A strict-correlation bound on the ground state of three electrons hopping on 6 sites of a honeycomb lattice

A finite lattice model has three spin-½ electrons, at most two per site. Along two unit vectors at 60°, the sites are A (2,0), B (0,1), C (1,1), D (1,2), E (2,2), F (0,3):

     A
  B C
     D E
    F

The screened pair energy 120 exp(−r/2)/r is rounded to w = 73, 29, 22, 12 at squared distances r² = 1, 3, 4, 7. A pair on one site has w = 150. An attraction −w to B (−150 on the site itself) gives the rounded site energies v = A −29, B −150, C −73, D −29, E −12, F −22. With n_i counting the particles on site i, the Hamiltonian is Ĥ = T + Σ v_i n_i + W, where W is the total repulsion and T hops with amplitude −t = −3 along the bonds AC, BC, CD, DE, DF. E₀ is its lowest eigenvalue.

Bounds are rounded outwards (lower ones down, upper ones up). Gaps come from the printed numbers.

The pair energies are
    A   B   C   D   E   F
A 150  29  73  29  22  12
B     150  73  29  12  22
C         150  73  29  29
D             150  73  73
E                 150  29
F                     150

Upper bounds. Without hopping, a best configuration (list of occupied sites) is ABF, with repulsion 29 + 12 + 22 = 63 and site energy −201, so E₀ ≤ −138. A trial vector from diagonalizing 90 states of least |S_z| gives E₀ ≤ −139.595, with ⟨n⟩ = A 0.04, B 1.90, C 0.06, D 0.03, E 0.93, F 0.04. Gaps are relative to the 1.595 that hopping gains.

Lower bounds. For any potential u, Ĥ = (T + Σ (v_i + u_i) n_i) + (W − Σ u_i n_i). The first part describes free fermions, and is at least the sum of its lowest filled levels, which are rounded down here. The second is classical, and is at least its minimum over the 50 configurations.
1. Take u = 0. The filled levels sum to −2·150.117 − 73.291 = −373.525. The classical minimum is 63, at ABE (tied with ABF, AEF and BEF). So E₀ ≥ −310.525 (gap 10717%).
2. Take u = −v, which leaves bare hopping. The filled levels sum to −2·6.000 − 3.000 = −15.000. The classical minimum is 63 − 201 = −138, at ABF (tied with BBE). So E₀ ≥ −153.000 (gap 840%).
3. Take the mean field of the trial occupations, Σ_{j≠i} w_ij ⟨n_j⟩ + 75⟨n_i⟩, rounded and shifted: u = (8, 85, 100, 58, 23, 0). The filled levels sum to −2·65.099 − 22.178 = −152.376. The classical minimum is 114 − 208 = −94, at BCE. So E₀ ≥ −246.376 (gap 6695%).
4. Maximize over u, which is Kohn–Sham theory with the strictly correlated functional, and round: u = (16.1, 136.8, 76.8, 33.7, 0, 9.7). The filled levels sum to −2·14.130 − 13.180 = −41.440. The classical minimum is 87 − 186.6 = −99.6, at ABD (tied with ABF, BBE and BCE). So E₀ ≥ −141.040 (gap 91%).

Before u is rounded, mixtures of the free ground states and of the classical minima share one density, A 0.66, B 1.23, C 0.11, D 0.06, E 0.34, F 0.60 (uncertified). The gap of 1.445 has two sources: the trial vector lies 1.309 above step 4's sum of levels and 0.136 above its classical minimum. Eight of the vector's likeliest configurations are
configuration | repulsion W | Σu | W − Σu above its minimum | probability
BBE | 150 + 12 + 12 = 174 | 273.6 | 0 | 0.866
BCE | 73 + 12 + 29 = 114 | 213.6 | 0 | 0.054
ABF | 29 + 12 + 22 = 63 | 162.6 | 0 | 0.037
BBD | 150 + 29 + 29 = 208 | 307.3 | 0.3 | 0.028
ABE | 29 + 22 + 12 = 63 | 152.9 | 9.7 | 0.0053
BBF | 150 + 22 + 22 = 194 | 283.3 | 10.3 | 0.0038
BCF | 73 + 22 + 29 = 124 | 223.3 | 0.3 | 0.0025
ABD | 29 + 29 + 29 = 87 | 186.6 | 0 | 0.0023

Changing the hopping, with u optimized anew and each gap relative to that hopping's gain:
t | E₀ ≥, with u = 0 | E₀ ≥, best u | E₀ ≤ | gap
2 | −310.3 | −139.37 | −138.70 | 96%
3 | −310.6 | −141.040 | −139.595 | 91%
5 | −311.5 | −146.09 | −142.49 | 80%
15 | −322.4 | −185.06 | −169.61 | 49%
50 | −417.4 | −335.29 | −300.43 | 21%
200 | −1108.8 | −1039.27 | −997.14 | 4.9%